Inner projections for two particles on a sphere, with Lorentzian repulsion

Two spin-½ fermions on the surface of a sphere in ℝ³ have H = −½(∇₁² + ∇₂²) + V, with V = 2/(1 + r²) along the chord r, for unit radius. E is the lowest level of symmetry ¹P°, whose states are functions of r times z₁ + z₂.

Bounds are rounded outwards (lower ones down, upper ones up). Gaps come from the printed numbers.

Write the state as f(r) times the free state with orbital momenta 0 and 1. On f, H = 1 + K + V, and means ⟨…⟩ have the weight r(4 − r²) on [0, 2]. Here Krᵏ = ¼k(k + 4) rᵏ − k² rᵏ⁻², so Kr² = −4 + 3r² and Kr³ = −9r + (21/4)r³. Its levels are 0, 3, 8, … ⟨Krᵏ⟩ = 0 and ⟨r⟩ = 16/15 give ⟨r²⟩ = 4/3, ⟨r³⟩ = 64/35, ⟨r⁴⟩ = 8/3, ⟨r⁵⟩ = 256/63, ⟨r⁶⟩ = 32/5, ⟨r⁷⟩ = 1024/99 and ⟨r⁸⟩ = 256/15.

Schwarz's inequality gives V ≥ |g⟩⟨g|/⟨g²/V⟩ for any g. Choosing g = (K − ε)f makes this weaker repulsion solvable: it lifts as many of K's levels above ε as the quadratic form G = ⟨fg⟩ + ⟨g²/V⟩ has negative directions. Try f = 1, with Kf = 0 and 1/V = (1 + r²)/2:
⟨(1 + r²)f²⟩ = ⟨1 + r²⟩ = 1 + 4/3 = 7/3.
So G = (7/6)ε² − ε, negative from 0 to 0.857. Hence E − 1 ≥ 0.857.

At ε = 0.961, one level must be lifted:
f = 1 + 0.27r² − 0.054r³
g = −2.041 + 0.486r + 0.55053r² − 0.231606r³
⟨fg⟩ ≈ ⟨−2.041 + 0.486r − 0.00054r² + 0.009828r³ + 0.122399r⁴ − 0.0922622r⁵ + 0.0125067r⁶⟩ ≈ −1.47382
⟨g²/V⟩ ≈ ⟨2.08284 − 0.991926r + 1.07731r² − 0.251661r³ − 0.966553r⁴ + 0.612759r⁵ + 0.0658018r⁶ − 0.127506r⁷ + 0.0268207r⁸⟩ ≈ 1.47351.
G ≈ −0.00031 < 0, so E − 1 ≥ 0.961. Bazley's projection on 1, 2, 4, 8 and 16 of K's eigenfunctions gives 0.857, 0.9514, 0.96123, 0.961389562 and 0.961389623.

Building f from the first n of 1, r², r³, …, with Rayleigh–Ritz in the same, encloses E − 1. Gaps are relative to V's shift of this level, about 0.961.
n | lower | upper | gap | time
2 | 0.951 | 0.963 | 1.2% | 10 ms
3 | 0.96121 | 0.96140 | 0.020% | 40 ms
4 | 0.961352 | 0.961391 | 0.0041% | 10 ms
6 | 0.96138897 | 0.96138964 | 7.0×10⁻⁵% | 20 ms
8 | 0.961389609 | 0.961389624 | 1.6×10⁻⁶% | 30 ms
So, with Bazley's lower bound, 1.961389623 ≤ E ≤ 1.961389624.